Bounds on the spin states of a linear bridge between formally e_g¹ and e_g² ions

The cluster has five orbitals and five electrons, with model parameters in eV:
- ions A and B: orbitals z² and x²−y² at ε = −5.5; U = 6, J = 1
- ligand L: orbital z at ε = −3; U = 3
Each atom has Σ εᵢnᵢ + U Σ nᵢ↑nᵢ↓, plus Kanamori's (U − 5J/2)nᵢnⱼ − 2J Sᵢ·Sⱼ + J(c†ᵢ↑c†ᵢ↓cⱼ↓cⱼ↑ + h.c.) for each pair of its orbitals. The hopping −t Σσ (c†ᵢσ cⱼσ + h.c.) has t = 1.2 for A(z²)–L(z) and B(z²)–L(z).

E(S) is this finite model's lowest energy with total spin S, measured from −19 eV, the rounded minimum without hopping. Which spin is lowest, and how much of the Hilbert space does a proof need?

Bounds are rounded outwards (lower ones down, upper ones up, after a tiny safety margin that can shift even round values). Unless stated otherwise, differences and percentages come from the printed numbers, and those marked ≤ are rounded up.

Write n(s) for an atom with n electrons and spin s. The atomic multiplets used below are
- A and B: 1(1/2) at −5.5; 2(1) at −8; 2(0) at −6; 3(1/2) at −3.5
- L: 0(0) at 0; 1(1/2) at −3; 2(0) at −3

Sort the states of spin S into classes by the multiplet on each atom, merging classes that differ by a symmetry of the bond pattern. If a state's parts have lengths xₖ, then ⟨H⟩ ≥ Σ fₖxₖ² − 2Σ τₖₗxₖxₗ, where fₖ is class k's atomic energy and τₖₗ, for l < k, is the norm of the hopping between two classes. So this comparison matrix's lowest eigenvalue bounds E(S) from below. H also conserves the parity of the electron count in each of {A(z²), L(z), B(z²)}, A(x²−y²) and B(x²−y²), so each parity sector can have its own matrix, and E(S) is at least the least of their bounds. Numerically a lowest state lies in (odd, odd, odd) for S = 1/2, 3/2 and 5/2. There the matrix has eight classes for S = 1/2, five classes for S = 3/2 and one class for S = 5/2.

class | A L B | f | τ to earlier rows, S = 1/2 | τ to earlier rows, S = 3/2 | τ to earlier rows, S = 5/2 | x² at the bound, S = 3/2 | true weight
1 | 2(1) 1(1/2) 2(1) | 0 | – | – | – | 0.710 | 0.710
2 | 2(1) 1(1/2) 2(0) | 2 | – | – | no such state | 0.026 | 0.026
3 | 2(1) 2(0) 1(1/2) | 2.5 | 1.70 to 1, 0.849 to 2 | 1.90 to 1, 0.849 to 2 | no such state | 0.213 | 0.213
4 | 2(0) 1(1/2) 2(0) | 4 | – | no such state | no such state | – | –
5 | 2(0) 2(0) 1(1/2) | 4.5 | 1.47 to 2, 1.20 to 4 | no such state | no such state | – | –
6 | 3(1/2) 1(1/2) 1(1/2) | 7 | 1.20 to 3, 1.20 to 5 | 1.20 to 3 | no such state | 0.009 | 0.009
7 | 3(1/2) 0(0) 2(1) | 7.5 | 1.70 to 1, 0.849 to 2, 1.20 to 6 | 1.90 to 1, 0.849 to 2, 1.20 to 6 | no such state | 0.042 | 0.042
8 | 3(1/2) 0(0) 2(0) | 9.5 | 1.47 to 2, 1.20 to 4, 1.20 to 6 | no such state | no such state | – | –

With their entries unrounded, the matrices' lowest eigenvalues are at least −1.3276, −1.5027 and −0.0001. Next, keep all states below a cut in f. Alone they give an upper bound. Keeping their coupling to the rest, whose own block is replaced by floors from its comparison matrix, gives a lower bound. For S = 3/2 the cuts keep 2, 10, 12 and 24 of 24 states. The last row is a verified diagonalization, and the others took 0.2 s in all.

method | E(1/2) | E(3/2) | E(5/2)
classes by charge alone | ≥ −1.702 | ≥ −1.619 | ≥ −0.001
classes by multiplet | ≥ −1.417 | ≥ −1.562 | ≥ −0.001
classes by multiplet and parity | ≥ −1.328 | ≥ −1.503 | ≥ −0.001
cut at 1 eV | [−1.328, 0.001] | [−1.503, 0.001] | [−0.001, 0.001]
cut at 3 eV | [−1.328, −0.910] | [−1.503, −1.076] | [−0.001, 0.001]
cut at 6 eV | [−1.309, −0.919] | [−1.503, −1.076] | [−0.001, 0.001]
cut at 10 eV | [−1.293, −1.292] | [−1.503, −1.502] | [−0.001, 0.001]
all states | [−1.2923, −1.2922] | [−1.5027, −1.5026] | [−0.0001, 0.0001]

For S = 3/2 the multiplet bound in the sector shown is tight to 10⁻⁶ eV before rounding. The ground state is a quartet, and the doublet is 210.3 to 210.5 meV higher. Given its upper bound, the rows down to classes by multiplet already exclude the other spins shown.

With every hopping scaled, the bound by multiplet and parity and a numerical eigenvector give these brackets.

factor | E(1/2) | E(3/2) | E(5/2) | width/|E(3/2)|
0.25 | [−0.09479, −0.09465] | [−0.11755, −0.11754] | [−0.00001, 0.00001] | ≤0.01%
0.5 | [−0.3665, −0.3642] | [−0.44421, −0.44420] | [−0.00001, 0.00001] | ≤0.01%
1.5 | [−2.677, −2.534] | [−2.83680, −2.83679] | [−0.00001, 0.00001] | ≤0.01%
2 | [−4.262, −3.942] | [−4.30122, −4.30121] | [−0.00001, 0.00001] | ≤0.01%